Li₄¹¹⁺ as a rectangle: a lower bound from the local energy, built term by term

An electron moves around these fixed nuclei, with positions (x, y, z) in bohr:
  1: charge 3 at (0.35, 0.25, 0)
  2: charge 3 at (0.35, −0.25, 0)
  3: charge 3 at (−0.35, 0.25, 0)
  4: charge 3 at (−0.35, −0.25, 0)
E is the ground-state energy. In atomic units, without the constant repulsion between the nuclei, H = −∇²/2 + V, where V is the sum over the nuclei of −(charge)/(distance from the nucleus). Write Δ for ∇².
A variational calculation with many Gaussians gives E ≈ −20.80 (computed). The task is to prove a lower bound without a basis set.

Terms that are alike share a coefficient, and are written as sums:
  Σ is over all the nuclei
  Σ_K is over the pairs (1, 2) and (3, 4), 0.50 apart
  Σ_L is over the pairs (1, 3) and (2, 4), 0.70 apart
  Σ_M is over the pairs (1, 4) and (2, 3), 0.86 apart
Inside a sum, a is the electron's distance from the first nucleus and b from the second. So |∇a| = 1 and Δa = 2/a, and c = ∇a·∇b is the cosine of the angle between the directions to the two nuclei. Also r² = x² + y² + z².

The local energy of φ = exp(−S) is
  W = Hφ/φ = V + ΔS/2 − |∇S|²/2.
For any state ψ, integration by parts gives ⟨ψ|H − W|ψ⟩ = ∫|∇ψ − ψ∇φ/φ|²/2 ≥ 0, so E ≥ inf W (Barta's inequality). Here S must be finite inside the region. It may have cusps, but no kink across a surface, which would add a delta function to W. W is concave in the coefficients of S, so optimizing them is a convex problem with one constraint for each configuration, and only a few constraints are active. Adding a multiple of f to S changes W at the rate Δf/2 − ∇S·∇f. It can raise the best bound by at most its coefficient times the sum of these rates, weighted by the active constraints' Lagrange multipliers. Limits are for ε → 0⁺. Where W diverges, the constraint is that its leading coefficient is not negative, and the rates are those of that coefficient. The rates use the printed coefficients. Multipliers and optimized values are only computed. The multipliers add up to 1, apart from those where W diverges, and negligible ones are left out. “Proved” means that W ≥ the bound was verified for all configurations by interval arithmetic on boxes, with 1/r as a coordinate far away, and with each pole bounded through its coefficient. Proved bounds are rounded down, and the gaps and their percentages come from the bounds and E as printed.

Start with S = α Σ(a), a product of orbitals on all the nuclei. W's poles at the nuclei must not be negative, so α ≥ 3. But far away all the ∇a are parallel, so |∇S|² tends to at least 144, and the best bound is only −72. S needs each cusp only near its own nucleus.

Each new term comes from a scan of simple ones, with additive constants sized from the variational calculation. Every candidate in turn is added, with all the coefficients roughly optimized, and one is picked by how close its bound comes to the computed E, with a penalty for a long formula. The other candidates shown are sampled afterwards, favouring those that gain, but leaving out any that beat it or nearly tie. Pairs of the candidates shown are tried too, though some may be skipped. A pair is kept only if it looks clearly better than those tried that include the term picked and have no tiny coefficient. The search also tries dropping a term that it added earlier, or changing any additive constant in it. These tries are reported only when they are adopted.

Round 1. About 120 candidates are tried for a term βf, including these:
  f = ln(Σ(exp(−2.5a))), for which, with m for the sum, ∇m = Σ((−2.5 exp(−2.5a))∇a), Δm = Σ((6.25 − 5/a) exp(−2.5a)) and Δf = Δm/m − |∇m|²/m².
  f = Σ_M(ln(0.5 + ab)), Δf = Σ_M(2a/(b(0.5 + ab)) + 2b/(a(0.5 + ab)) + 2c/(0.5 + ab) − a²/(0.5 + ab)² − b²/(0.5 + ab)² − 2abc/(0.5 + ab)²).
  f = 1/(0.5 + r²), Δf = 8r²/(0.5 + r²)³ − 6/(0.5 + r²)².
  f = Σ_L(ab/(0.1 + a + b)), Δf = Σ_L(2a/(b(0.1 + a + b)) + 2b/(a(0.1 + a + b)) + 2c/(0.1 + a + b) − 2a(2 + c)/(0.1 + a + b)² − 2b(2 + c)/(0.1 + a + b)² + 4ab(1 + c)/(0.1 + a + b)³).
  f = Σ_M(ln(0.5 + (a − b)²)), Δf = Σ_M(4(a − b)/(a(0.5 + (a − b)²)) − 4(a − b)/(b(0.5 + (a − b)²)) + 4(1 − c)/(0.5 + (a − b)²) + 8(a − b)²(c − 1)/(0.5 + (a − b)²)²).
With all the coefficients optimized again:
  f | best β | bound
  ln(Σ(exp(−2.5a))) | −1.9 | −21.4
  Σ_M(ln(0.5 + ab)) | 1.9 | −23.2
  1/(0.5 + r²) | no gain (meaning under about 1% of what is left to gain)
  Σ_L(ab/(0.1 + a + b)) | 4.3 | −25.9
  Σ_M(ln(0.5 + (a − b)²)) | −0.93 | −27.6
Keep ln(Σ(exp(−2.5a))), so that S = α Σ(a) + β ln(Σ(exp(−2.5a))).
With β = −1.87 and α = 0.18, E ≥ −21.37 is proved, which leaves a gap of 0.57 to the computed E.
At the optimum, the active constraints are:
  (1) (0.18, 0, 0.23), 0.38 from nuclei 1 and 2: multiplier 0.7
  (2) (0.47, 0.315, 0), 0.14 from nucleus 1: multiplier 0.3

Round 2. About 110 candidates are tried for a term γf, including these:
  f = Σ_M(ln(0.05 + (a − b)²)), Δf = Σ_M(4(a − b)/(a(0.05 + (a − b)²)) − 4(a − b)/(b(0.05 + (a − b)²)) + 4(1 − c)/(0.05 + (a − b)²) + 8(a − b)²(c − 1)/(0.05 + (a − b)²)²).
  f = Σ(√(0.5 + a²)), Δf = Σ(3/√(0.5 + a²) − a²/((0.5 + a²)√(0.5 + a²))).
  f = Σ_L(ab/(a + b)), Δf = Σ_L(2a/(b(a + b)) + 2b/(a(a + b)) + 2c/(a + b) − 2a(2 + c)/(a + b)² − 2b(2 + c)/(a + b)² + 4ab(1 + c)/(a + b)³).
  f = Σ_M(ln(0.5 + (a − b)²)).
  f = Σ_L(ab/(1 + a + b)), Δf = Σ_L(2a/(b(1 + a + b)) + 2b/(a(1 + a + b)) + 2c/(1 + a + b) − 2a(2 + c)/(1 + a + b)² − 2b(2 + c)/(1 + a + b)² + 4ab(1 + c)/(1 + a + b)³).
With all the coefficients optimized again:
  f | rates at (1), (2) | weighted sum | best γ | bound
  Σ_M(ln(0.05 + (a − b)²)) | −11, −20 | −14 | no gain
  Σ(√(0.5 + a²)) | 3.1, −5.0 | 0.67 | 0.44 | −21.13
  Σ_L(ab/(a + b)) | −0.040, −0.30 | −0.12 | −0.12 | −21.35
  Σ_M(ln(0.5 + (a − b)²)) | 6.8, −7.8 | 2.4 | 0.013 | −21.34
  Σ_L(ab/(1 + a + b)) | 0.31, −0.29 | 0.13 | 0.28 | −21.34
Keep Σ(√(0.5 + a²)), so that S = α Σ(a) + β ln(Σ(exp(−2.5a))) + γ Σ(√(0.5 + a²)).
With γ = 0.44, β = −2.05 and α = −0.176, E ≥ −21.15 is proved, which leaves a gap of 0.35.
At the optimum, the active constraints are:
  (1) (0.12, 0, 0), 0.34 from nuclei 1 and 2: multiplier 0.5
  (2) (0.51, 0.33, 0), 0.18 from nucleus 1: multiplier 0.45
  (3) (0.92, 0.67, 0), 0.71 from nucleus 1: multiplier 0.05

Round 3. About 100 candidates are tried for a term δf, including these:
  f = Σ_L(ln(a² + b²)), Δf = Σ_L(12/(a² + b²) − 4a²/(a² + b²)² − 4b²/(a² + b²)² − 8abc/(a² + b²)²).
  f = y²/(0.5 + r²)², Δf = 2/(0.5 + r²)² − 28y²/(0.5 + r²)³ + 24r²y²/(0.5 + r²)⁴.
  f = Σ_K(ln(a + b)), Δf = Σ_K(2/(a(a + b)) + 2/(b(a + b)) − 2(1 + c)/(a + b)²).
  f = Σ_L(1/(a² + b²)), Δf = Σ_L(−12/(a² + b²)² + 8a²/(a² + b²)³ + 8b²/(a² + b²)³ + 16abc/(a² + b²)³).
With all the coefficients optimized again:
  f | rates at (1), (2), (3) | weighted sum | best δ | bound
  Σ_L(ln(a² + b²)) | 23, −17, −16 | 3.1 | 0.015 | −21.10
  y²/(0.5 + r²)² | 3.8, −0.61, 0.43 | 1.6 | 0.092 | −21.03
  Σ_K(ln(a + b)) | 8.7, −9.4, −9.1 | −0.34 | no gain
  Σ_L(1/(a² + b²)) | −38, 23, 6.9 | −8.3 | −0.0027 | −21.12
Keep y²/(0.5 + r²)², so that S = α Σ(a) + β ln(Σ(exp(−2.5a))) + γ Σ(√(0.5 + a²)) + δy²/(0.5 + r²)².
With δ = 0.09, γ = 0.48, β = −2.09 and α = −0.24, E ≥ −21.05 is proved, which leaves a gap of 0.25.
At the optimum, the active constraints are:
  (1) (0.4, 0.43, 0), 0.19 from nucleus 1: multiplier 0.49
  (2) (0.16, 0, 0), 0.31 from nuclei 1 and 2: multiplier 0.47
  (3) (0.75, 0, 1.04), 1.1 from nuclei 1 and 2: multiplier 0.04

Round 4. Try other constants in the term Σ(√(0.5 + a²)), written as Σ(√(k + a²)):
  k = 0.1: −21.056
  k = 0.2: −20.941
  k = 1: −21.097
  k = 3: −21.145
Keep k = 0.2, so that S = α Σ(a) + β ln(Σ(exp(−2.5a))) + γ Σ(√(0.2 + a²)) + δy²/(0.5 + r²)².
With δ = 0.09, γ = 0.5, β = −2.104 and α = −0.331, E ≥ −20.947 is proved, which leaves a gap of 0.15.
At the optimum, the active constraints are:
  (1) (0.074, 0.257, 0.337), 0.44 from nucleus 1: multiplier 0.7
  (2) (0.15, 0, 0), 0.32 from nuclei 1 and 2: multiplier 0.19
  (3) (0.38, 0.3, 0), 0.058 from nucleus 1: multiplier 0.11

Round 5. About 100 candidates are tried for a term ηf, including these:
  f = x²/√(0.5 + r²), Δf = −7x²/((0.5 + r²)√(0.5 + r²)) + 3r²x²/((0.5 + r²)²√(0.5 + r²)) + 2/√(0.5 + r²).
  f = Σ_K((a − b)²), Δf = Σ_K(12 − 4a/b − 4b/a − 4c).
  f = Σ_L((a − b)²/(a + b)²), Δf = Σ_L(4(a − b)/(a(a + b)²) − 4(a − b)/(b(a + b)²) + 4(1 − c)/(a + b)² − 4(a − b)²/(a(a + b)³) − 4(a − b)²/(b(a + b)³) + 12(1 + c)(a − b)²/(a + b)⁴).
  f = x²/(0.5 + r²)², Δf = 2/(0.5 + r²)² − 28x²/(0.5 + r²)³ + 24r²x²/(0.5 + r²)⁴.
  f = z²/√(0.5 + r²), Δf = −7z²/((0.5 + r²)√(0.5 + r²)) + 3r²z²/((0.5 + r²)²√(0.5 + r²)) + 2/√(0.5 + r²).
  f = Σ_K(ab/(1 + a + b)), Δf = Σ_K(2a/(b(1 + a + b)) + 2b/(a(1 + a + b)) + 2c/(1 + a + b) − 2a(2 + c)/(1 + a + b)² − 2b(2 + c)/(1 + a + b)² + 4ab(1 + c)/(1 + a + b)³).
With all the coefficients optimized again:
  f | rates at (1), (2), (3) | weighted sum | best η | bound
  x²/√(0.5 + r²) | 1.2, 1.3, −1.4 | 0.93 | 0.043 | −20.907
  Σ_K((a − b)²) | 0.26, 3.2, −15 | −0.86 | −0.065 | −20.914
  Σ_L((a − b)²/(a + b)²) | 2.7, 4.4, −37 | −1.3 | −0.0044 | −20.938
  x²/(0.5 + r²)² | 2.0, 1.8, −2.4 | 1.5 | 0.037 | −20.912
  z²/√(0.5 + r²) | −1.9, 1.4, 1.2 | −0.93 | −0.0088 | −20.934
  Σ_K(ab/(1 + a + b)) | −0.57, 1.4, 3.1 | 0.21 | 0.11 | −20.926
Keep x²/√(0.5 + r²), so that S = α Σ(a) + β ln(Σ(exp(−2.5a))) + γ Σ(√(0.2 + a²)) + δy²/(0.5 + r²)² + ηx²/√(0.5 + r²).
With η = 0.043, δ = 0.096, γ = 0.5, β = −2.113 and α = −0.339, E ≥ −20.912 is proved, which leaves a gap of 0.11.
At the optimum, the active constraints are:
  (1) (0, 0.3, 0.26), 0.44 from nuclei 1 and 3: multiplier 0.34
  (2) (0.16, 0, 0), 0.31 from nuclei 1 and 2: multiplier 0.32
  (3) (0.401, 0.325, 0), 0.091 from nucleus 1: multiplier 0.16
  (4) (0.77, 0.37, 0), 0.44 from nucleus 1: multiplier 0.12
  (5) (0.34, 0, 0.51), 0.57 from nuclei 1 and 2: multiplier 0.06

Round 6. About 100 candidates are tried for a term ζf, including these:
  f = Σ_L((a − b)⁴), Δf = Σ_L(8(a − b)³/a − 8(a − b)³/b + 24(1 − c)(a − b)²).
  f = 1/(0.5 + r²).
  f = Σ_L(ln(a² + b²)).
  f = Σ_M((a − b)⁴), Δf = Σ_M(8(a − b)³/a − 8(a − b)³/b + 24(1 − c)(a − b)²).
  f = 1/Σ(a), for which, with m for the sum, ∇m = Σ((1)∇a), Δm = Σ(2/a) and Δf = 2|∇m|²/m³ − Δm/m².
With all the coefficients optimized again:
  f | rates at (1), (2), (3), (4), (5) | weighted sum | best ζ | bound
  Σ_L((a − b)⁴) | 0, 1.7, −7.2, −1.8, 0.88 | −0.77 | no gain
  1/(0.5 + r²) | 1.44, −10.5, 5.67, 5.68, 5.44 | −0.96 | −0.026 | −20.895
  Σ_L(ln(a² + b²)) | −1.18, 21.4, −12.8, −17.5, −14.3 | 1.4 | 0.0083 | −20.901
  Σ_M((a − b)⁴) | 1.6, 2.8, −24, −3.2, 1.5 | −2.7 | −0.019 | −20.885
  1/Σ(a) | 0.89, −3.2, 1.3, 1.5, 1.5 | −0.24 | −0.032 | −20.903
Keep Σ_M((a − b)⁴), so that S = α Σ(a) + β ln(Σ(exp(−2.5a))) + γ Σ(√(0.2 + a²)) + δy²/(0.5 + r²)² + ηx²/√(0.5 + r²) + ζ Σ_M((a − b)⁴).
With ζ = −0.02, η = 0.05, δ = 0.09, γ = 0.48, β = −2.05 and α = −0.2876, E ≥ −20.887 is proved, which leaves a gap of 0.087.
At the optimum, the active constraints are:
  (1) (0.22, 0, 0), 0.28 from nuclei 1 and 2: multiplier 0.4
  (2) (0.312, 0.425, 0), 0.18 from nucleus 1: multiplier 0.28
  (3) (0.54, 0.13, 0.42), 0.48 from nucleus 1: multiplier 0.27
  (4) (0.37, 0.33, 0), 0.082 from nucleus 1: multiplier 0.05

Round 7. About 100 candidates are tried for a term κf, including these:
  f = ln(Σ(exp(−6a))), for which, with m for the sum, ∇m = Σ((−6 exp(−6a))∇a), Δm = Σ((36 − 12/a) exp(−6a)) and Δf = Δm/m − |∇m|²/m².
  f = ln(Σ(1/(0.2 + a)⁴)), for which, with m for the sum, ∇m = Σ((−4/(0.2 + a)⁵)∇a), Δm = Σ(20/(0.2 + a)⁶ − 8/(a(0.2 + a)⁵)) and Δf = Δm/m − |∇m|²/m².
  f = Σ_K(1/(a + b)), Δf = Σ_K(−2/(a(a + b)²) − 2/(b(a + b)²) + 4(1 + c)/(a + b)³).
  f = z²/√(0.05 + r²), Δf = −7z²/((0.05 + r²)√(0.05 + r²)) + 3r²z²/((0.05 + r²)²√(0.05 + r²)) + 2/√(0.05 + r²).
  f = Σ(1/(0.5 + a²)), Δf = Σ(8a²/(0.5 + a²)³ − 6/(0.5 + a²)²).
  f = x²/(0.1 + r²)², Δf = 2/(0.1 + r²)² − 28x²/(0.1 + r²)³ + 24r²x²/(0.1 + r²)⁴.
With all the coefficients optimized again:
  f | rates at (1), (2), (3), (4) | weighted sum | best κ | bound
  ln(Σ(exp(−6a))) | −3.58, −4.45, 17.8, −39.6 | 0.15 | no gain
  ln(Σ(1/(0.2 + a)⁴)) | 8.6, 3.8, 20, −75 | 6.2 | 0.0025 | −20.876
  Σ_K(1/(a + b)) | −18, 11, 8.6, 5.4 | −1.5 | −0.0031 | −20.883
  z²/√(0.05 + r²) | 3.2, 1.7, −2.6, 1.8 | 1.1 | 0.014 | −20.875
  Σ(1/(0.5 + a²)) | −17.8, 5.86, 16.3, 3.39 | −0.91 | −0.0074 | −20.880
  x²/(0.1 + r²)² | −100, 10, 7.1, 7.1 | −35 | −0.00087 | −20.862
Keep x²/(0.1 + r²)², so that S = α Σ(a) + β ln(Σ(exp(−2.5a))) + γ Σ(√(0.2 + a²)) + δy²/(0.5 + r²)² + ηx²/√(0.5 + r²) + ζ Σ_M((a − b)⁴) + κx²/(0.1 + r²)².
With κ = −0.0009, ζ = −0.025, η = 0.05, δ = 0.087, γ = 0.5, β = −2.048 and α = −0.306, E ≥ −20.864 is proved, which leaves a gap of 0.064.

In all, S = −0.306 Σ(a) − 2.048 ln(Σ(exp(−2.5a))) + 0.5 Σ(√(0.2 + a²)) + 0.087y²/(0.5 + r²)² + 0.05x²/√(0.5 + r²) − 0.025 Σ_M((a − b)⁴) − 0.0009x²/(0.1 + r²)²
gives E ≥ −20.864. The gap is 0.31% of the binding energy, −E.